Density-matrix bounds for 1,3,4-thiadiazole (C₂H₂N₂S) as its C–H bonds stretch, (8e, 8o)

The model geometry is planar C2v, with these bond lengths in Å: C1–N1, C2–N2 1.28; each C–S 1.74; N1–N2 1.32; C1–H1, C2–H2 1.07. Angles: C2–S–C1 85°, H1–C1–S 122°. From there C1–H1 and C2–H2 are set to r = 0.9, 1.07, 1.3, 1.6, 1.8, 2.1 and 2.7 Å, the pieces moving rigidly. At each point H is the Coulomb Hamiltonian of 8 electrons in the 8 natural orbitals of a ¹A₁ CASSCF/6-31G solution, with 18 inner orbitals (10 a₁, 2 b₁, 6 b₂) kept full. This finite model is defined by its integrals in double precision, and its lower bounds say nothing about the continuum.

Orbitals at 1.07 Å (C2v labels; main atomic weights):
1 (a₁): σ(C–H); H 1s 41%, C 2p 37%
2 (b₂): σ(C–H); H 1s 41%, C 2p 40%
3 (b₁): π(C–N, N–N); N 2p 76%, C 2p 22%
4 (a₂): π(C–N); C 2p 65%, N 2p 35%
5 (b₁): π*(C–N, C–S); C 2p 64%, N 2p 24%
6 (a₂): π*(C–N, N–N); N 2p 65%, C 2p 35%
7 (a₁): σ*(C–H); H 1s 56%, C 2s 22%
8 (b₂): σ*(C–H); H 1s 56%, C 2p 23%

E(r) is H's lowest singlet eigenvalue, in millihartree (mEh) from −583.098 hartree. The correlation energy will mean its depth below the restricted Hartree–Fock solution of H that is reached from Φ, the closed-shell determinant of these orbitals with most weight in that state. How do the lower bounds hold up along this path, and do MP2 or coupled cluster fall below them?

Energy bounds are rounded outwards (lower ones down, upper ones up), and MP2, CCSD and CCSD(T) energies towards E. The bounds' gaps, and the percentages that follow, come from the printed numbers.

⟨H⟩ is linear in the one- and two-electron density matrices (the moments), so its minimum under conditions that every state obeys is a lower bound, here certified in interval arithmetic. The minimizing moments are called the optimum. With annihilators a, occupations n = a†a and their total N, ⟨B†B⟩ ≥ 0 for any linear combination B of monomials aa (D), a†a† (Q) or a†a (G). For aaa (T1) or a†aa (T2), the three-electron terms cancel in ⟨B†B + BB†⟩ ≥ 0. The moments are spin-invariant, and obey the sum rules ⟨X(N − 8)⟩ = ⟨XS_z⟩ = 0 for X = 1 or a†a.

Full CI gives the trial state Ψ (¹A₁), which is numerically exact, so the gaps below are the lower bounds' own slack.
r | natural occupations | weight of Φ | correlation energy | E ≤
0.9 Å | 1.99 1.99 1.93 1.90 0.10 0.08 0.01 0.01 | 0.91 | 90.4 | −33.902
1.07 Å | 1.98 1.98 1.93 1.90 0.10 0.08 0.02 0.02 | 0.90 | 99.5 | −99.747
1.3 Å | 1.96 1.96 1.93 1.89 0.10 0.08 0.04 0.04 | 0.88 | 115 | −58.033
1.6 Å | 1.93 1.92 1.91 1.89 0.10 0.09 0.08 0.08 | 0.84 | 142 | 46.730
1.8 Å | 1.93 1.88 1.86 1.85 0.14 0.14 0.11 0.08 | 0.79 | 166 | 110.797
2.1 Å | 1.93 1.88 1.74 1.72 0.28 0.26 0.11 0.08 | 0.68 | 214 | 182.701
2.7 Å | 1.93 1.86 1.42 1.35 0.65 0.58 0.12 0.08 | 0.43 | 335 | 246.525

Lower bounds, with each gap as a share of the correlation energy:
r | DQ | DQG | DQG+T1 | DQG+T1+T2
0.9 Å | −322 (319%) | −41.79 (8.7%) | −34.762 (0.95%) | −33.962 (0.066%)
1.07 Å | −868 (772%) | −108.71 (9.0%) | −100.857 (1.1%) | −99.852 (0.11%)
1.3 Å | −1189 (983%) | −68.54 (9.1%) | −59.861 (1.6%) | −58.239 (0.18%)
1.6 Å | −1293 (943%) | 34.21 (8.8%) | 43.43 (2.3%) | 46.310 (0.30%)
1.8 Å | −1276 (835%) | 96.90 (8.4%) | 106.47 (2.6%) | 110.213 (0.35%)
2.1 Å | −1206 (649%) | 166.65 (7.5%) | 177.18 (2.6%) | 181.931 (0.36%)
2.7 Å | −1055 (389%) | 228.11 (5.5%) | 240.53 (1.8%) | 245.566 (0.29%)
mean seconds | 0.1 | 0.2 | 0.6 | 2.8

Next is the DQG optimum, uncertified. An eigenvalue is the least value of a condition's mean square over B with coefficients of norm 1 (– if above −10⁻⁵). At 2.7 Å another singlet is so close that the optimum may resemble a mixture of states.
r | DQG gap | largest difference from Ψ's occupations | T1 eigenvalue | T2 eigenvalue | gap closed by T1
0.9 Å | 7.888 | 0.0082 | −0.0090 | −0.016 | 89%
1.07 Å | 8.963 | 0.0087 | −0.0095 | −0.017 | 88%
1.3 Å | 10.507 | 0.010 | −0.014 | −0.029 | 83%
1.6 Å | 12.52 | 0.013 | −0.017 | −0.033 | 74%
1.8 Å | 13.897 | 0.016 | −0.021 | −0.035 | 69%
2.1 Å | 16.051 | 0.029 | −0.026 | −0.038 | 66%
2.7 Å | 18.415 | 0.054 | −0.050 | −0.072 | 67%

At 1.07 Å, Ψ has the leading weights |22220000⟩ 0.900, |22111100⟩ 0.035, |22202000⟩ 0.023 (digits are occupations of that point's natural orbitals, in order). The DQG optimum violates T2, for example on orbitals 3 [π(C–N, N–N)], 4 [π(C–N)] and 6 [π*(C–N, N–N)]. Take B₁ = a†₃↓a₄↑a₃↑ and B₂ = a†₆↓a₆↑a₄↑ (braces are anticommutators).
rounded mean of | Ψ | DQG
{B₁†, B₁} = n₃↑(1−n₃↓)n₄↑ + (1−n₃↑)n₃↓(1−n₄↑) = n₃↓ − n₃↑n₃↓ + n₃↑n₄↑ − n₃↓n₄↑ | 0.003 | 0.001
{B₂†, B₂} = n₄↑n₆↑(1−n₆↓) + (1−n₄↑)(1−n₆↑)n₆↓ | 0.011 | 0.000
{B₁†, B₂} = −[n₄↑ + (1−n₄↑)]a†₃↑a†₆↓a₆↑a₃↓ = −a†₃↑a†₆↓a₆↑a₃↓ | −0.005 | −0.007
In the last column B₂ has a mean square of about zero, which by Cauchy–Schwarz leaves no room for such a cross term. For B = B₁ + B₂, ⟨B†B + BB†⟩ = 0.001 + 0.000 − 2×0.007 = −0.013, against 0.004 in Ψ. Alone, this 2×2 block gives E ≥ −107.85, closing 9.6% of the gap.

That optimum also violates T1, for example on orbitals 3 [π(C–N, N–N)], 4 [π(C–N)] and 6 [π*(C–N, N–N)]. Take B₁ = a₆↑a₄↑a₃↓ and B₂ = a₆↓a₄↑a₃↑.
rounded mean of | Ψ | DQG
{B₁†, B₁} = n₃↓n₄↑n₆↑ + (1−n₃↓)(1−n₄↑)(1−n₆↑) = 1 − n₃↓ − n₄↑ − n₆↑ + n₃↓n₄↑ + n₃↓n₆↑ + n₄↑n₆↑ | 0.011 | 0.000
{B₂†, B₂} = n₃↑n₄↑n₆↓ + (1−n₃↑)(1−n₄↑)(1−n₆↓) | 0.003 | −0.002
{B₁†, B₂} = [n₄↑ + (1−n₄↑)]a†₃↓a†₆↑a₆↓a₃↑ = a†₃↓a†₆↑a₆↓a₃↑ | 0.005 | 0.007
The last column's −0.002 for B₂ is already impossible, and the cross term makes it worse. For B = B₁ − B₂, ⟨B†B + BB†⟩ = 0.000 − 0.002 − 2×0.007 = −0.016, against 0.004 in Ψ. Alone, this 2×2 block gives E ≥ −107.96, closing 8.4% of the gap.

At 2.7 Å, where the DQG gap is largest in mEh, Ψ has the leading weights |22220000⟩ 0.426, |22111100⟩ 0.187, |22002200⟩ 0.078. The DQG optimum violates T2, for example on orbitals 3, 4 [σ(C–H)] and 5 [σ*(C–H)]. Take B₁ = a†₄↓a₅↑a₃↑ and B₂ = a†₃↓a₅↑a₄↑.
rounded mean of | Ψ | DQG
{B₁†, B₁} = n₃↑(1−n₄↓)n₅↑ + (1−n₃↑)n₄↓(1−n₅↑) = n₄↓ − n₃↑n₄↓ + n₃↑n₅↑ − n₄↓n₅↑ | 0.145 | 0.210
{B₂†, B₂} = (1−n₃↓)n₄↑n₅↑ + n₃↓(1−n₄↑)(1−n₅↑) | 0.082 | 0.009
{B₁†, B₂} = −[n₅↑ + (1−n₅↑)]a†₃↑a†₃↓a₄↓a₄↑ = −a†₃↑a†₃↓a₄↓a₄↑ | −0.098 | −0.096
In the last column the cross term's size exceeds the Cauchy–Schwarz limit √(0.210×0.009) = 0.043. For B = B₁ + 2B₂, ⟨B†B + BB†⟩ = 0.210 + 4×0.009 − 4×0.096 = −0.138, against 0.081 in Ψ. Alone, this 2×2 block gives E ≥ 228.28, closing 0.9% of the gap.

That optimum also violates T1, for example on orbitals 3, 4 [σ(C–H)] and 6 [σ*(C–H)]. Take B₁ = a₆↑a₄↓a₄↑ and B₂ = a₆↑a₃↓a₃↑.
rounded mean of | Ψ | DQG
{B₁†, B₁} = n₄↑n₄↓n₆↑ + (1−n₄↑)(1−n₄↓)(1−n₆↑) = 1 − n₄↑ − n₄↓ − n₆↑ + n₄↑n₄↓ + n₄↑n₆↑ + n₄↓n₆↑ | 0.140 | 0.202
{B₂†, B₂} = n₃↑n₃↓n₆↑ + (1−n₃↑)(1−n₃↓)(1−n₆↑) | 0.076 | 0.013
{B₁†, B₂} = [n₆↑ + (1−n₆↑)]a†₄↑a†₄↓a₃↓a₃↑ = a†₄↑a†₄↓a₃↓a₃↑ | 0.098 | 0.096
In the last column the cross term's size exceeds the Cauchy–Schwarz limit √(0.202×0.013) = 0.051. For B = B₁ − 2B₂, ⟨B†B + BB†⟩ = 0.202 + 4×0.013 − 4×0.096 = −0.130, against 0.052 in Ψ. Alone, this 2×2 block gives E ≥ 228.26, closing 0.8% of the gap.

MP2, CCSD (iterated from the CISD amplitudes) and CCSD(T) are floating-point values for the same H, on the restricted Hartree–Fock solution that Φ relaxes to. A value below a lower bound is marked with the first rung that shows it. A ? means that the printed bounds do not decide. Unmarked values lie above E.
r | HOMO–LUMO gap (hartree) | MP2 | CCSD | CCSD(T)
0.9 Å | 0.55 | 1.5 | −33.67 | −33.868
1.07 Å | 0.56 | −60.9 | −99.45 | −99.690
1.3 Å | 0.56 | −12.4 | −57.65 | −57.946
1.6 Å | 0.56 | 106.1 | 47.21 | 46.832
1.8 Å | 0.51 | 183.3 | 111.30 | 110.856
2.1 Å | 0.42 | 281.1 | 183.08 | 182.48 ?
2.7 Å | 0.27 | 401.1 | 238.8 < DQG+T1 | 237.0 < DQG+T1
CCSD is below this H's exact energy at 2.7 Å, by at least 245.566 − 238.8 = 6.766 mEh (2.0% of the correlation energy). CCSD(T) is below this H's exact energy at 2.7 Å, by at least 245.566 − 237.0 = 8.566 mEh (2.6% of the correlation energy).

One point's lower bound and another's upper bound enclose E(2.7 Å) − E(1.07 Å), which the trial energies put at 346.272.
conditions | at least | at most | width over that
DQG | 228.11 − (−99.747) = 327.857 | 246.525 − (−108.71) = 355.235 | 7.9%
DQG+T1 | 240.53 − (−99.747) = 340.277 | 246.525 − (−100.857) = 347.382 | 2.1%
DQG+T1+T2 | 245.566 − (−99.747) = 345.313 | 246.525 − (−99.852) = 346.377 | 0.31%
DQG proves that 1.07 Å is the lowest of these points in this orbital space, whereas DQ cannot rule out 0.9 Å, 1.3 Å, 1.6 Å, 1.8 Å, 2.1 Å or 2.7 Å.